Effective mass along ∇x from the ground state's density, in an oblique lattice with plane group p2

In the infinite continuum, H = −∇² + (∇²√ρ)/√ρ has ground state √ρ, where

ρ = 1 + 0.5 C₁ + 0.35 C₂
C₁ = cos y
C₂ = cos(x − y)

The coordinates are the phases of the reciprocal basis vectors, in which ∇² = ∂x² + 0.5∂x∂y + 1.25∂y². For small k along ∇x the lowest band is φ|k|². Bound φ = m/m*, which is also a mean-field condensate's superfluid fraction at this density.

Bounds are rounded outwards (lower ones down, upper ones up). Percentages come from the printed numbers.

For periodic u, the state √ρ exp(iκ(x + u)) has energy κ²J, where J = ⟨ρ|∇(x + u)|²⟩ is a mean over the cell. The best u is exact to order κ², so φ = min J. Term by term, 0.15 ≤ ρ ≤ 1.85, so φ ≥ 0.15. By Cauchy–Schwarz, any conserved current also gives a lower bound. A uniform one gives φ ≥ 1/⟨1/ρ⟩ ≥ 0.73. At fixed x, ρ averages to 1, so no u(x) improves on φ ≤ 1.

Any u has a residual r = ∇·ρ∇(x + u), and correcting it would lower J by exactly ⟨r (−∇·ρ∇)⁻¹ r⟩. Replacing ρ there by its extremes puts the minimum between J − R/0.15 and J − R/1.85, where R = ⟨r (−∇²)⁻¹ r⟩. These six waves are needed, with −∇²f = tf:

wave | t | mean square
f₁ = sin y | 1.25 | 1/2
f₂ = sin(x − y) | 1.75 | 1/2
f₃ = sin x | 1 | 1/2
f₄ = sin(x − 2y) | 5 | 1/2
f₅ = sin 2y | 5 | 1/2
f₆ = sin(2x − 2y) | 7 | 1/2

∇x·∇C₁ = −0.25 f₁ and ∇x·∇C₂ = −0.75 f₂. So u = 0 has r = −0.125 f₁ − 0.2625 f₂ and R = 0.125²×(1/2)/1.25 + 0.2625²×(1/2)/1.75 ≈ 0.02594, giving 0.827 ≤ φ ≤ 0.986. Next vary u in f₁ and f₂.

−∇·(C₁∇f₁) = (5/4) f₅
−∇·(C₂∇f₁) = (1/8) f₃ − (9/8) f₄
−∇·(C₁∇f₂) = (3/8) f₃ + (11/8) f₄
−∇·(C₂∇f₂) = (7/4) f₆

With coefficients c₁ and c₂, J = 1 + 0.125 c₁ + 0.2625 c₂ + 0.625 c₁² + 0.875 c₂². Near its minimum, u = −0.1 f₁ − 0.15 f₂ has J ≈ 0.9741 and
r = 0.0325 f₃ + 0.06375 f₄ + 0.0625 f₅ + 0.091875 f₆.
Then R ≈ 0.00193 (31% from f₆, 27% from f₃, 21% from f₄ and the rest from f₅), so 0.961 ≤ φ ≤ 0.974. The best u has the symmetry of ∇x·∇ρ, and all such waves up to a cutoff give:

symmetrized waves in u | J ≤ | φ ≥ | φ ≤ | width/(1 − φ) | time
3 with t ≤ 1.75 | 0.9736 | 0.9635 | 0.9728 | 33% | 1 ms
8 with t ≤ 5 | 0.9726 | 0.9673 | 0.9722 | 17% | 0.9 ms
18 with t ≤ 11.75 | 0.9718 | 0.9705 | 0.9717 | 4.2% | 1 ms
40 with t ≤ 28 | 0.971481 | 0.971427 | 0.971477 | 0.18% | 1 ms
89 with t ≤ 61.25 | 0.9714683 | 0.9714655 | 0.9714681 | 0.0091% | 2 ms
196 with t ≤ 137 | 0.97146757 | 0.97146753 | 0.97146757 | 0.00014% | 3 ms

So 1.02937044 ≤ m*/m ≤ 1.02937049. Second order in ρ − 1 gives 1 − 0.02594, which is provably too high, by about 9.1% of 1 − φ. Along ∇y, φ lies in [0.8210, 0.8211], so that direction is heavier.

Changing the modulation gives:

ρ | second order | certified φ
1 + 0.25 C₁ + 0.175 C₂ | 0.9935 | [0.9933, 0.9934]
1 + 0.35 C₂ | 0.9803 | [0.9796, 0.9797]
1 + 0.5 C₁ | 0.9938 | [0.9933, 0.9934]